Gap at charge neutrality of a Dirac cone in an oblique superlattice with plane group p2

In the infinite plane, H = σ·p + U + mσz with p = −i∇ and

U = 0.2 C₁
m = 0.2 + 0.1 C₂
C₁ = cos x
C₂ = cos y

The coordinates are the phases of the reciprocal basis vectors b₁ and b₂, the second anticlockwise of the first, and energies are in units of ħ|b₁| times the cone's velocity. Reciprocal vectors G = (h, j) have integer entries, and |G|² = h² + 0.5hj + 2j². Number the bands in order as …, −1, 1, …, continuing from the bare cones. Bound Δ = min E₁(k) − max E₋₁(k). Γ is the point k = 0.

Bounds, including those on ‖W‖ and |k| below, are rounded outwards (lower ones down, upper ones up). Percentages and bounds on Δ come from the printed numbers.

Term-by-term estimates bound the two entries of W = U + mσz: −0.1 ≤ 0.2 + 0.2 C₁ + 0.1 C₂ ≤ 0.5 and −0.5 ≤ −0.2 + 0.2 C₁ − 0.1 C₂ ≤ 0.1. So ‖W‖ ≤ 0.5.

H has no lowest level, so a truncated matrix A gives no bound by itself. In the window |E| < 0.85, and for |k| ≤ 0.804, an omitted wave keeps a margin d = |G| − 0.804 − 0.5 − 0.85. If every d is positive, the omitted block of H − E has an inverse between ±1/d, even while W is being switched on. So by the Schur complement, with N states kept, bands −1 and 1 lie between levels N/2 and N/2 + 1 of A − R and the same levels of A + R, where R = Σ W|p⟩⟨p|W/d over the omitted states. A bound counts only if it falls inside the window. Where a coarse search puts the edges:

states | least d | E₋₁ at (0, 0), in A | certified | E₁ at (0, 0), in A | certified
22 | (√5 − 0.804) − 1.35 ≈ 0.08 | −0.19114 | [−0.19117, −0.19112] | 0.19114 | [0.19112, 0.19117]

The lattice's symmetries, with the spin turned to match, leave 1/2 of the zone, a polygon with corners (4/31, −16/31), (−4/31, 16/31), (19/31, −14/31), (12/31, 14/31) and (12/31, −17/31).

k | bare cones | E₋₁ | E₁
(0, 0) | 0, 0 | [−0.192, −0.191] | [0.191, 0.192]
(1/2, 0) | −0.50, 0.50 | [−0.501, −0.499] | [0.499, 0.501]
(0, 1/2) | −0.71, 0.71 | [−0.663, −0.653] | [0.653, 0.663]
(1/2, −1/2) | −0.79, 0.79 | [−0.757, −0.658] | [0.658, 0.757]
(4/31, −16/31) | −0.72, 0.72 | [−0.674, −0.661] | [0.661, 0.674]
(19/31, −14/31) | −0.80, 0.80 | [−0.734, −0.663] | [0.663, 0.734]

A is affine in k. On a triangle, the top Ritz value of A + R in the centre's states up to band −1 is convex, and so greatest at a corner. Six triangles give E₋₁ ≤ −0.100:

corners | top Ritz value there
(−2/31, 8/31), (−4/31, 16/31), (6/31, 7/31) | −0.384, −0.644, −0.384
(0, 0), (−2/31, 8/31), (6/31, 7/31) | −0.120, −0.367, −0.402
(4/31, −16/31), (0, 0), (12/31, 14/31) | −0.204, −0.143, −0.337
(4/31, −16/31), (19/31, −14/31), (12/31, −17/31) | −0.628, −0.630, −0.655
(4/31, −16/31), (19/31, −14/31), (12/31, 14/31) | −0.424, −0.611, −0.100
(6/31, 7/31), (−4/31, 16/31), (12/31, 14/31) | −0.412, −0.607, −0.690

For E₁, add to A − R a large multiple of the projector on the centre's states up to band −1. By its rank, the least eigenvalue is still at most the level that bounds E₁. That is concave, and so least at a corner. Six triangles give E₁ ≥ 0.090:

corners | least eigenvalue there
(0, 0), (−4/31, 16/31), (6/31, 7/31) | 0.090, 0.627, 0.396
(4/31, −16/31), (0, 0), (12/31, 14/31) | 0.194, 0.143, 0.327
(4/31, −16/31), (19/31, −14/31), (8/31, −1/31) | 0.602, 0.641, 0.208
(4/31, −16/31), (19/31, −14/31), (12/31, −17/31) | 0.627, 0.628, 0.655
(6/31, 7/31), (−4/31, 16/31), (12/31, 14/31) | 0.411, 0.605, 0.689
(8/31, −1/31), (19/31, −14/31), (12/31, 14/31) | 0.306, 0.427, 0.395

Conversely, E₋₁ ≥ −0.191161 at Γ and E₁ ≤ 0.191161 there too, so Δ ≤ 0.382322. The slack is the distance to that, as a share of its size. Now bisect the worst cell repeatedly, each half keeping its parent's bound if that is better.

triangles | max E₋₁ ≤ | min E₁ ≥ | Δ ≥ | slack | time
6 + 6 | −0.100 | 0.090 | 0.190 | 50% | 26 ms
24 + 24 | −0.178 | 0.178 | 0.356 | 6.9% | 0.1 s
100 + 100 | −0.191122 | 0.191122 | 0.382244 | 0.020% | 0.5 s

So 0.382244 ≤ Δ ≤ 0.382322. Discarding the cells whose bounds rule them out puts the maximum within 0.008 of Γ and the minimum within 0.008 of Γ, up to symmetry.